The 5fπ level of OH⁸⁺ at R = 2 bohr

An electron in ℝ³ has H = −½Δ − 8/r_A − 1/r_B in atomic units, with A and B fixed 2 apart. In ξ = (r_A+r_B)/2 and η = (r_B−r_A)/2, 5fπ has axial angular momentum m = 1, one node in ξ and 2 nodes in η. We enclose the 5fπ eigenvalue E.

Bounds are rounded outwards (lower ones down, upper ones up). Gaps and percentages come from the printed numbers, unless stated otherwise.

At R = 0 the level is the 5f state of charge 9, at −81/50. 3pπ, 4dπ and 5fπ never cross, so at large R they end at −32/9 (n = 3 on A), −2 (n = 4 on A) and −32/25 (n = 5 on A), 5fπ with parabolic numbers n₁ = 1, n₂ = 2.

With E = −(1/2)p², 2r_Ar_B(H−E) splits into
X = −∂(ξ²−1)∂ + 1/(ξ²−1) + p²(ξ²−1) − 18ξ on ξ > 1 and Y = −∂(1−η²)∂ + 1/(1−η²) + p²(1−η²) − 14η on |η| < 1.
Let α be X's second eigenvalue, and β Y's third. Both grow with p, and they cancel at the p of 5fπ. So any p and λ with α ≥ λ ≥ −β prove E ≥ −(1/2)p², and the reverse inequalities prove the reverse.

For a lower bound take p = 1.82 and λ = −14.9, and put ν = 18/2p = 450/91 and x = 3.64(ξ−1). Expand in Laguerre functions, f = √x e^(−x/2) Σ cₖLₖ⁽¹⁾(x), whose squared norms go as the binomials C(k+1,1). X is the diagonal 7.28(k+1) − ν(ν−1) − 18, plus D†D with D = x d/dx + x/2 − 359/91, minus 1.82/(x+7.28). D†D is a sum of squares that link neighbouring k. The last term is −1/4 plus more squares, since f²x/(x+7.28) is the minimum of (f−d)² + xd²/7.28 over a second series d with coefficients dₖ. Dropping the squares that reach k ≥ 4 can only lower X + 14.9. It leaves a diagonal tail ≥ 13.5 and this form, exact in the proof and rounded here:
−15.58c₀² − 16.60c₁² − 3.056c₂² + 25.05c₃² + (3.445c₀ + 2c₁)² + 2(2.445c₁ + 3c₂)² + 3(1.445c₂ + 4c₃)² + 0.25(c₀ − d₀)² + 0.5(c₁ − d₁)² + 0.75(c₂ − d₂)² + (c₃ − d₃)² + 0.06868(d₀ − d₁)² + 0.2060(d₁ − d₂)² + 0.4121(d₂ − d₃)².
Gaussian elimination, here and below on the exact form, gives the pivots 0.319 (d₀), −3.66 (c₀), 0.761 (d₁), 12.4 (c₁), 1.31 (d₂), 4.32 (c₂), 1.28 (d₃), 4.39 (c₃). Each negative one counts an eigenvalue under λ, and with one negative pivot, α ≥ −14.9.

On series Σ (2l+1)uₗPₗ⁽¹⁾(η) of associated Legendre functions, Y − 14.9 has the form Σ C(l+1,2)[(2l+1)(l²+l−28.9)uₗ² + 14(l+2)(uₗ−uₗ₊₁)² + 3.3124(l+2)(l+3)(uₗ−uₗ₊₂)²/(2l+3)]. Dropping the squares that reach l ≥ 7 leaves a tail ≥ 27.1 and this symmetric 6×6 band matrix:
l | diagonal | to l+1 | to l+2 | pivot
1 | −30.75 | −42 | −7.950 | −30.8
2 | −105.1 | −168 | −28.39 | −47.7
3 | −47.60 | −420 | −66.25 | 472
4 | 613.9 | −840 | −126.5 | 405
5 | 2558 | −1470 | – | 609
6 | 5173 | – | – | 124
With 2 negative pivots, β ≥ 14.9 and E ≥ −(1/2)(1.82)² ≥ −1.657.

For an upper bound keep every square, but set the coefficients with k ≥ 4 or l ≥ 7 to zero, which can only raise α and β. At p = 1.8, λ = −15.2 and ν = 5, X + 15.2 gives
−15.85c₀² − 17.3c₁² − 4.35c₂² + 23c₃² + (3.5c₀ + 2c₁)² + 2(2.5c₁ + 3c₂)² + 3(1.5c₂ + 4c₃)² + 4(0.5c₃)² + 0.25(c₀ − d₀)² + 0.5(c₁ − d₁)² + 0.75(c₂ − d₂)² + (c₃ − d₃)² + 0.06944(d₀ − d₁)² + 0.2083(d₁ − d₂)² + 0.4167(d₂ − d₃)² + 0.6944d₃²,
with pivots 0.319 (d₀), −3.55 (c₀), 0.764 (d₁), 13.0 (c₁), 1.32 (d₂), 3.65 (c₂), 1.97 (d₃), −15.7 (c₃), so α < −15.2. Y − 15.2 gives Σ C(l+1,2)[(2l+1)(l²+l−29.2)uₗ² + 14(l+2)(uₗ−uₗ₊₁)² + 3.24(l+2)(l+3)(uₗ−uₗ₊₂)²/(2l+3)]:
l | diagonal | to l+1 | to l+2 | pivot
1 | −31.82 | −42 | −7.776 | −31.8
2 | −110.2 | −168 | −27.77 | −54.8
3 | −61.82 | −420 | −64.8 | 394
4 | 583.5 | −840 | −123.7 | 304
5 | 2716 | −1470 | – | 66.4
6 | 7767 | – | – | −42961
With 3 negative pivots, β < 15.2 and E < −1.620.

Keeping N Laguerre and L Legendre terms, and tuning p, gives these bounds on E. The spreads are the distances between the two bounds on α, and on β, at the true p.
N | L | α spread | β spread | lower | upper | gap/(−E) | time
0 | 0 | – | – | −5.06 | none | – | 5 ms
3 | 4 | 0.6 | 3 | −1.86 | −1.51 | 21% | 9 ms
4 | 6 | 0.005 | 0.2 | −1.654 | −1.636 | 1.1% | 7 ms
4 | 8 | 0.005 | 0.0006 | −1.63829 | −1.63784 | 0.027% | 8 ms
5 | 10 | 2×10⁻⁵ | 3×10⁻⁷ | −1.6380762 | −1.6380741 | 0.00013% | 8 ms
6 | 10 | 6×10⁻⁷ | 3×10⁻⁷ | −1.638075292 | −1.638075212 | 4.9×10⁻⁶% | 8 ms
The first row, with no squares, solves 8p + 9/p − 81/p² = 20.25. With long cuts but one whole group of squares omitted, the bound is −3.54 without 14(1−η) (116% too low), −2.18 without D†D (33% too low), −1.84 without p²(1−η²) (12% too low) and −1.6446 without the differences of the dₖ (0.40% too low).

Uncertified, the eigenfunctions of X and Y for 5fπ have ⟨ξ⟩ = 2.272, ⟨ξ²⟩ = 6.548, ⟨η⟩ = −0.098 and ⟨η²⟩ = 0.370. So ⟨1/r_A⟩ = (2.272 − 0.098)/(6.548 − 0.370) = 0.352, ⟨1/r_B⟩ = (2.272 + 0.098)/(6.548 − 0.370) = 0.384. Their unrounded values give ⟨−½Δ⟩ = 1.56 and, by the virial theorem, dE/dR = 0.039.

Changing the number of η nodes from 2, cuts that reach a gap of 0.01% before rounding give:
level | ξ, η nodes | p | N | L | E
3pπ | 1, 0 | 2.8 | 3 | 8 | [−3.9252, −3.9248]
4dπ | 1, 1 | 2.2 | 4 | 8 | [−2.3806, −2.3804]
5fπ | 1, 2 | 1.8 | 5 | 8 | [−1.6382, −1.6380]
6gπ | 1, 3 | 1.5 | 5 | 9 | [−1.1528, −1.1526]
7hπ | 1, 4 | 1.3 | 6 | 9 | [−0.83765, −0.83760]